Casimir bounds for Mn₁₆ as a polyhedron of 4 triangles and 8 pentagons

All 16 sites are Mn³⁺ (s = 2). H = Σ J Sᵢ·Sⱼ over 26 bonds (model values, cm⁻¹):
J = 10 on 1–13, 2–3, 4–12, 5–6, 7–8, 9–16, 10–11, 14–15
J = 6 on 1–2, 1–12, 2–16, 3–4, 3–7, 3–8, 4–5, 5–10, 6–7, 6–10, 8–9, 9–10, 11–12, 11–15, 12–13, 13–14, 14–16, 15–16
Bound E₀, the lowest of its 1.5×10¹¹ energies, by splitting H into solvable pieces.

Bounds are rounded outwards (lower ones down, upper ones up). Gaps, the slack and its shares come from the printed numbers.

If H is a sum of pieces, E₀ is at least the sum of their lowest eigenvalues. S(A) sums the spins on the sites A, so S(A)² = Σ s(s+1) + 2Σ Sᵢ·Sⱼ. Two such spins of sizes a and b, coupled to c (written a ⊗ b → c), have S(A)·S(B) = [c(c+1) − a(a+1) − b(b+1)]/2. Images are under the 4 symmetries generated by (1 5 15 8)(2 4 11 9)(3 12 10 16)(6 14 7 13).

Minimizing each bond, E₀ ≥ −18×6×2×(2 + 1) − 8×10×2×(2 + 1) = −1128. That would need S₃·S(2,4,7,8) = −4×6 = −24, below its minimum −18.

A star is a site with some of its neighbours. A linear program shares the couplings among stars:
  4 S₃·S(2,4,7,8) ≥ −4×2×(8 + 1) = −72; likewise S₁₀·S(5,6,9,11), S₁₂·S(1,4,11,13) and S₁₆·S(2,9,14,15)
  2 S₁·S(2,12,13) ≥ −2×2×(6 + 1) = −28; likewise S₅·S(4,6,10), S₈·S(3,7,9) and S₁₅·S(11,14,16)
  2 S₃·S(2,4,7) ≥ −2×2×(6 + 1) = −28; likewise S₁₀·S(6,9,11), S₁₂·S(4,11,13) and S₁₆·S(2,9,14)
  4 S₂·S(1,3) ≥ −4×2×(4 + 1) = −40; likewise S₄·S(5,12), S₉·S(8,16) and S₁₁·S(10,15)
  3 S₆·S(5,7) ≥ −3×2×(4 + 1) = −30; likewise S₇·S(6,8), S₁₃·S(1,14) and S₁₄·S(13,15)
  5 S₁·S₁₃ ≥ −5×2×(2 + 1) = −30; likewise S₅·S₆, S₇·S₈ and S₁₄·S₁₅
Pairs in several pieces get their full J: 4 + 2 = 6 on 1–2, 1–12, 2–16, 3–7; 5 + 3 + 2 = 10 on 1–13; 2×4 + 2 = 10 on 2–3; 2×3 = 6 on 6–7 (and pairs equivalent by symmetry). So E₀ ≥ −4×72 − 4×28 − 4×28 − 4×40 − 4×30 − 4×30 = −912. No weights do better: ⟨Sᵢ·Sⱼ⟩ = −4 on 1–2, 1–12, 2–16, 3–7, 6–7; −6 on 1–13, 2–3 (and images) obeys all such inequalities at this energy. But it makes S(1,12,13)² = 18 + 2×(−2×4 − 6) = −10, below its minimum 0.

Adding triangles:
  6 S₂·S(1,3,16) ≥ −6×2×(6 + 1) = −84; likewise S₄·S(3,5,12), S₉·S(8,10,16) and S₁₁·S(10,12,15)
  3 S(1,12,13)² ≥ 0; likewise S(3,7,8)², S(5,6,10)² and S(14,15,16)²
  3 S₆·S(5,7) ≥ −3×2×(4 + 1) = −30; likewise S₇·S(6,8), S₁₃·S(1,14) and S₁₄·S(13,15)
  S₁·S₁₃ ≥ −2×(2 + 1) = −6; likewise S₅·S₆, S₇·S₈ and S₁₄·S₁₅
  4 S₂·S₃ ≥ −4×2×(2 + 1) = −24; likewise S₄·S₁₂, S₉·S₁₆ and S₁₀·S₁₁
Pairs in several pieces get their full J: 6 + 3 + 1 = 10 on 1–13; 6 + 4 = 10 on 2–3; 2×3 = 6 on 6–7 (and pairs equivalent by symmetry). Subtract the squares' s(s+1) terms, 36×6 = 216. So E₀ ≥ −4×84 − 4×30 − 4×6 − 4×24 − 216 = −792.

S(A)², S(B)² and S(A)·S(B) commute, so mixed pieces are solvable too, bonded or not:
  4 S₁·S(2,12,13) + S(2,12,13)² is least at 2 ⊗ 4 → 2: 4×(−10) + 20 = −20 [4 images]
  −2 S(1,12)·S(2,3) + 0.2 S(1,12)² + 2.2 S(2,3)² is least at 0 ⊗ 0 → 0: −2×0 + 0.2×0 + 2.2×0 = 0 [4 images]
  −1.6 S(1,13)·S(2,16) + 1.5 S(1,13)² + 0.2 S(2,16)² is least at 0 ⊗ 0 → 0: −1.6×0 + 1.5×0 + 0.2×0 = 0 [4 images]
  5.6 S₂·S(1,3,16) + S(1,3,16)² is least at 2 ⊗ 5 → 3: 5.6×(−12) + 30 = −37.2 [4 images]
  3 S₆·S(5,7,10) + 0.8 S(5,7,10)² is least at 2 ⊗ 3 → 1: 3×(−8) + 0.8×12 = −14.4 [4 images]
  −1.6 S₁·S₁₄ ≥ −1.6×2×2 = −6.4; likewise S₅·S₇, S₆·S₈ and S₁₃·S₁₅
  −0.4 S₁·S₁₆ ≥ −0.4×2×2 = −1.6; likewise S₃·S₅, S₈·S₁₀ and S₁₂·S₁₅
  −0.4 S₂·S₁₃ ≥ −0.4×2×2 = −1.6; likewise S₄·S₆, S₇·S₉ and S₁₁·S₁₄
  S₃·S₇ ≥ −2×(2 + 1) = −6; likewise S₆·S₁₀, S₁₂·S₁₃ and S₁₄·S₁₆
Pairs in several pieces get their full J: 5.6 + 4 − 1.6 − 2 = 6 on 1–2; 2 − 2 = 0 on 1–3, 2–12, 3–12; 4 + 1.6 + 0.4 = 6 on 1–12; 4 + 2×3 = 10 on 1–13; 1.6 − 1.6 = 0 on 1–14, 3–6; 2 − 0.4 − 1.6 = 0 on 1–16, 2–13; 5.6 + 4.4 = 10 on 2–3; 5.6 + 0.4 = 6 on 2–16; 3 + 2 + 1 = 6 on 3–7; 2×3 = 6 on 6–7 (and pairs equivalent by symmetry). Subtract the squares' s(s+1) terms, 66.4×6 = 398.4. So E₀ ≥ −4×20 − 4×37.2 − 4×14.4 − 4×6.4 − 4×1.6 − 4×1.6 − 4×6 − 398.4 = −747.2.

Any state's mean energy bounds E₀ from above. A collinear state with 2, 4, 5, 7, 9, 11, 13, 14 down frustrates 1–12, 3–8, 4–5, 6–10, 13–14, 15–16 and gives −8×40 − 12×24 + 6×24 = −464. In a coupled state Sᵢ acts as gᵢS(A) (projection theorem), with g = 1 at first. Joining A to B adds the energy K times the product S(A)·S(B), where K = Σ J gᵢgⱼ over the bonds between them:
  Align S(4,6) to 4: g = 1/2.
  Align S(10,16) to 4: g = 1/2.
  Align S(11,14) to 4: g = 1/2.
  S₁ with S₁₃, 2 ⊗ 2 → 0: product (0 − 6 − 6)/2 = −6, K = 10, energy −60.
  S₉ with S(10,16), 2 ⊗ 4 → 2: product (6 − 6 − 20)/2 = −10, K = 6×(1/2) + 10×(1/2) = 8, energy −80; g scales by (6 − 10)/6 = −2/3 and 5/3.
  S₇ with S₈, 2 ⊗ 2 → 0: product (0 − 6 − 6)/2 = −6, K = 10, energy −60.
  S₃ with S(9,10,16), 2 ⊗ 2 → 4: product (20 − 6 − 6)/2 = 4, K = 0, energy 0; g scales by 1/2 and 1/2.
  S₂ with S(3,9,10,16), 2 ⊗ 4 → 2: product (6 − 6 − 20)/2 = −10, K = 10×(1/2) + 6×(5/12) = 7.5, energy −75; g scales by (6 − 10)/6 = −2/3 and 5/3.
  S(2,3,9,10,16) with S₁₂, 2 ⊗ 2 → 4: product (20 − 6 − 6)/2 = 4, K = 0, energy 0; g scales by 1/2 and 1/2.
  S(4,6) with S₅, 4 ⊗ 2 → 2: product (6 − 20 − 6)/2 = −10, K = 6×(1/2) + 10×(1/2) = 8, energy −80; g scales by (20 − 10)/6 = 5/3 and −2/3.
  S(2,3,9,10,12,16) with S(4,5,6), 4 ⊗ 2 → 2: product (6 − 20 − 6)/2 = −10, K = 6×(5/12)×(5/6) + 6×(−2/3)×(25/72) + 6×(25/72)×(5/6) + 10×(1/2)×(5/6) = 475/72, energy −2375/36; g scales by (20 − 10)/6 = 5/3 and −2/3.
  S(2…6,9,10,12,16) with S₁₅, 2 ⊗ 2 → 4: product (20 − 6 − 6)/2 = 4, K = 6×(125/216) = 125/36, energy 125/9; g scales by 1/2 and 1/2.
  S(2…6,9,10,12,15,16) with S(11,14), 4 ⊗ 4 → 0: product (0 − 20 − 20)/2 = −20, K = 10×(125/432)×(1/2) + 6×(5/12)×(1/2) + 6×(1/2)×(1/2) + 10×(1/2)×(1/2) + 6×(125/432)×(1/2) = 817/108, energy −4085/27.
So E₀ ≤ −2×60 − 2×80 − 75 − 2375/36 + 125/9 − 4085/27 < −558.37, with S = 0.

method | certified E₀ | relative gap to −627.76
26 bonds | ≥ −1128.00 | 80%
+ 92 stars | ≥ −912.00 | 45%
+ 4 triangles | ≥ −792.00 | 26%
36 pieces as above | ≥ −747.20 | 19%
best mixed pieces found on pairs, ≤ 6 connected sites, stars or bicliques (0.5 s) | ≥ −711.33 | 13%
SDP, ⟨O†O⟩ ≥ 0 for O linear in the spins (32 moments, <0.1 s) | ≥ −781.94 | 25%
SDP, O quadratic (1872 moments, 6 s) | ≥ −644.98 | 2.7%
collinear | ≤ −464.00 | 26%
coupled | ≤ −558.37 | 11%
matrix-product state (80 multiplets kept, S = 0, 9 s) | ≤ −627.76 | 0

Uncertified ⟨Sᵢ·Sⱼ⟩, averaged over images, in the matrix-product state (coupled state in brackets): −3.36 (−2.50) on 1–2, −0.59 (1.16) on 1–12, −5.06 (−5.50) on 1–13, −4.77 (−4.27) on 2–3, −3.46 (−4.20) on 2–16, −0.48 (−1.45) on 3–7, −3.78 (0.00) on 6–7. The last split's slack, −627.76 + 747.2 = 119.44, divides among its pieces by how far their means in that state (from unrounded correlations) exceed their minima:
piece | mean | minimum | share with images
−2 S(1,12)·S(2,3) + 0.2 S(1,12)² + 2.2 S(2,3)² | 7.7 | 0 | 26%
S₃·S₇ | −0.5 | −6 | 18%
−1.6 S(1,13)·S(2,16) + 1.5 S(1,13)² + 0.2 S(2,16)² | 4.1 | 0 | 14%
4 S₁·S(2,12,13) + S(2,12,13)² | −16.0 | −20 | 13%
3 S₆·S(5,7,10) + 0.8 S(5,7,10)² | −11.3 | −14.4 | 10%
5.6 S₂·S(1,3,16) + S(1,3,16)² | −34.7 | −37.2 | 8%
−1.6 S₁·S₁₄ | −5.0 | −6.4 | 5%
−0.4 S₁·S₁₆ | −0.6 | −1.6 | 3%
−0.4 S₂·S₁₃ | −1.12 | −1.6 | 2%
Rounding makes the shares total 99%.